An electron in a layer with a Coulomb-like wall potential, a magnetic field and a Robin wall: Temple and Lehmann bounds

In effective atomic units, H = −½ d²/dz² + 1/z + 0.125z² acts in the 1D continuum region 0 < z < 2, with ψ = 0 at z = 0 and ∂ψ/∂z = −0.25ψ at z = 2. A magnetic field B = 0.5 lies in the plane of the walls, and the momentum along them centres its parabola at z = 0. Enclose E, the lowest level.

Bounds, including intermediate ones, are rounded outwards (lower ones down, upper ones up). Gaps and percentages come from the printed numbers.

If E < ρ ≤ E₂, the second level, then (H − E)(H − ρ) ≥ 0. That gives Temple's E ≥ ⟨H⟩ − variance/(ρ − ⟨H⟩) whenever ⟨H⟩ < ρ. Since 1/z + 0.125z² ≥ 0.944, and the second level without it is at least 2.899, E₂ ≥ 3.843. Rounding down, take ρ = 3.8.

Put z = 2x and write ψ = f(x). On 0 < x < 1,
  Hf = [−x f″ + (4 + 4x³)f]/(8x).
The measure is dx, and f needs f(0) = 0 and f′(1) = −½f(1). The first three basis functions are
  f₁ = 5x − 3x²,  Hf₁ = 13/4 − (3/2)x + (5/2)x³ − (3/2)x⁴
  f₂ = 7x² − 5x³,  Hf₂ = −7/4 + (29/4)x − (5/2)x² + (7/2)x⁴ − (5/2)x⁵
  f₃ = 9x³ − 7x⁴,  Hf₃ = −(27/4)x + 15x² − (7/2)x³ + (9/2)x⁵ − (7/2)x⁶
i, j | ⟨fᵢ, fⱼ⟩ | ⟨fᵢ, Hfⱼ⟩ | ⟨Hfᵢ, Hfⱼ⟩
1, 1 | 79/30 | 29/7 | 4483/560
1, 2 | 41/20 | 83/28 | 35489/10080
2, 2 | 179/105 | 95/36 | 251137/55440
1, 3 | 5/3 | 779/336 | 1647/616
2, 3 | 81/56 | 167/72 | 185231/44352
3, 3 | 319/252 | 1949/880 | 2309537/480480

Alone, f₁ has ⟨H⟩ = 870/553 ≈ 1.573 and variance 0.5649. Subtracting 0.5649/2.227 ≈ 0.254 gives E ≥ 1.319.
The 2×2 secular equation 6069ε² − 39332ε + 45417 = 0 has roots 1.5036 and 4.9773 (rounded up), so E ≤ 1.5036. Lehmann's vector, which maximizes the Temple bound, is near
  f = f₁ + 2f₂ = 5x + 11x² − 10x³,
  Hf = −1/4 + 13x − 5x² + (5/2)x³ + (11/2)x⁴ − 5x⁵,
with ⟨H⟩ = 16730/11121 ≈ 1.50436 and variance 0.01466. Subtracting 0.01466/2.296 ≈ 0.00639 gives E ≥ 1.49797.
The 3×3 secular equation ε³ − 17.5541ε² + 75.7409ε − 77.5420 ≈ 0 has roots 1.5018, 4.4506 and 11.602 (rounded up), so E ≤ 1.5018. Lehmann's vector is near
  f = 3f₁ + 7f₂ − 2f₃ = 15x + 40x² − 53x³ + 14x⁴,
  Hf = −5/2 + (239/4)x − (95/2)x² + (29/2)x³ + 20x⁴ − (53/2)x⁵ + 7x⁶,
with ⟨H⟩ ≈ 1.50246 and variance 0.005808. Subtracting 0.005808/2.298 ≈ 0.00253 gives E ≥ 1.49993.

More polynomials close the gap, which is given relative to Δ = E₂ − E ≈ 2.91:
functions | Ritz upper | Temple with Ritz's vector | Lehmann lower | gap/Δ | seconds
1 | 1.58 | 1.31 | 1.31 | 0.093 | 0.003
2 | 1.5036 | 1.4960 | 1.4979 | 0.0020 | 0.003
3 | 1.5018 | 1.4980 | 1.4999 | 6.5e-4 | 0.007
4 | 1.501525 | 1.501441 | 1.501472 | 1.8e-5 | 0.007
6 | 1.50152016 | 1.50151992 | 1.50152002 | 4.8e-8 | 0.01

The lower bound that each floor gives, with three functions (the last is min Hψ/ψ for a polynomial with one node):
floor | ρ | Lehmann
potential's minimum | 3.843 | 1.50004
local energy | 4.41 | 1.50078
At ρ = 3.8, raising the lower bound from 1.4999 to 1.50152002 closes 85% of the 3-function gap.

Local-energy bounds on the same level with ∂ψ/∂z = −σψ at z = 2:
σ | lower | upper
0 | 1.3723 | 1.3724
0.5 | 1.6096 | 1.6097
5 | 2.2456 | 2.2457
∞ (ψ = 0) | 2.5259 | 2.5260